Positive kernels for the spin-1 chain with Ising couplings (1/3)^(r − 1) and a transverse field

Each site n ∈ ℤ has a spin Sₙ of length 1 (ħ = 1), and

H = Σₙ Σᵣ J(r) SˣₙSˣₙ₊ᵣ + Σₙ [−2 Sᶻₙ],

with J(r) = (1/3)^(r − 1) for every r ≥ 1. Bound the ground-state energy per site, e, with no cut-off on the range.

Bounds are rounded outwards (lower ones down, upper ones up), and each term of a lower bound is rounded down. Gaps and percentages come from the printed numbers.

For a block of ℓ adjacent spins with total spin T, let Q(ℓ) = (Tˣ)² ≥ 0. Summed over positions, it holds each pair at distance r < ℓ with weight 2(ℓ − r), and each (Sˣₙ)² with weight ℓ. Since J = 1, 1/3, 1/9, 1/27, 1/81, 1/243, … is convex, the numbers a(ℓ) = [J(ℓ − 1) − 2J(ℓ) + J(ℓ + 1)]/2 are positive: a(4) = 2/81, a(5) = 2/243, a(6) = 2/729, a(7) = 2/2187, …. Per site, the sum of a(ℓ)Q(ℓ) over ℓ ≥ 4 is ½G(0) (Sˣₙ)² + Σᵣ G(r) SˣₙSˣₙ₊ᵣ, where G equals J for r ≥ 3 and continues inwards along a straight line, G(2) = 5/27, G(1) = 7/27 and G(0) = 1/3. G is called a positive kernel because this operator is nonnegative.

Taking that operator out of H leaves J − G = 20/27 at r = 1 and 4/27 at r = 2, the short-range terms, and the self-energy −(1/6) (Sˣₙ)². This is the sum of the translates of

K = (10/27) (Sˣ₁Sˣ₂ + Sˣ₂Sˣ₃) + (4/27) Sˣ₁Sˣ₃ − (2/3) (Sᶻ₁ + Sᶻ₂ + Sᶻ₃) − (1/18) [(Sˣ₁)² + (Sˣ₂)² + (Sˣ₃)²],

and so at least K's lowest level per site. The sectors of K begin at −2.1425 for even parity of the number of steps down from all spins up and −1.732 for odd. So e ≥ −2.1425.

A matrix-product state of bond dimension 16, with blocks of over 49 spins bounded piecewise by Cauchy–Schwarz, gives e ≤ −2.0610. It has ⟨Q(4)⟩ = 1.45, ⟨Q(5)⟩ = 1.75, ⟨Q(6)⟩ = 2.05, ⟨Q(7)⟩ = 2.35 and ⟨Q(12)⟩ = 3.86. Its Σ a(ℓ)⟨Q(ℓ)⟩ over 4 ≤ ℓ ≤ 49 is 0.0592, which is 73% of the gap from −2.0610 down to −2.1425.

Using only blocks with ℓ ≥ 6 gives G(0), …, G(4) ≈ 0.053498, 0.0453, 0.0370, 0.0288, 0.02058, so J − G ≈ 0.9547, 0.2963, 0.0823, 0.0165. Sharing each remaining term unevenly among its copies on five spins gives

K = 0.14 Sˣ₁Sˣ₂ + 0.42 Sˣ₂Sˣ₃ + 0.3347 Sˣ₃Sˣ₄ + 0.06 Sˣ₄Sˣ₅ + 0.1 Sˣ₁Sˣ₃ + 0.1063 Sˣ₂Sˣ₄ + 0.09 Sˣ₃Sˣ₅ + 0.03 Sˣ₁Sˣ₄ + 0.0523 Sˣ₂Sˣ₅ + 0.0165 Sˣ₁Sˣ₅ − 0.01 Sᶻ₁ − 0.54 Sᶻ₂ − 1.28 Sᶻ₃ − 0.17 Sᶻ₄ + 0.02 (Sˣ₁)² − 0.01 (Sˣ₂)² − 0.0667 (Sˣ₃)² + 0.02 (Sˣ₄)² + 0.01 (Sˣ₅)².

The sectors of K begin at −2.07261 for even parity and −2.071 for odd. So e ≥ −2.0727 − 0.0003 (rounding of the couplings) = −2.073.

Below, couplings that fit in a cluster are bounded by minimizing over density matrices with equal left and right marginals. The longer ones are each set to their least value, −J(r), or absorbed in a kernel that equals J at those distances. It is the straight line, or an optimized one that may hold any squares of weighted sums of 25 adjacent spins. A gap is the distance to −2.0610 as a fraction of |e| ≈ 2.0610.

spins | ΣJ beyond the cluster | bond by bond | gap | straight line | gap | optimized | gap | its time
3 | 0.17 | −2.256 | 9.5% | −2.132 | 3.4% | −2.121 | 2.9% | 0.05 s
4 | 0.056 | −2.128 | 3.3% | −2.089 | 1.4% | −2.083 | 1.1% | 0.09 s
5 | 0.019 | −2.084 | 1.1% | −2.072 | 0.53% | −2.0688 | 0.38% | 2 s

Altogether −2.0688 ≤ e ≤ −2.0610. The lower bound comes from the table's optimized entry for five spins, by a separate certificate that is not printed. On five spins the optimized kernel leaves a gap of 0.0078, 2.9 times smaller than the 0.0230 from bounding far bonds one by one. The kernels there, and the uncertified means of SˣₙSˣₙ₊ᵣ, are:

r | J | straight-line G | optimized G | mean with the optimized G | in the trial state
0 | – | 0.053 | 0.029 | – | –
1 | 1.0 | 0.045 | 0.020 | −0.119 | −0.121
2 | 0.33 | 0.037 | 0.012 | 0.001 | 0.003
3 | 0.11 | 0.029 | 0.011 | 0.001 | −0.002
4 | 0.037 | 0.021 | 0.014 | −0.119 | −0.00005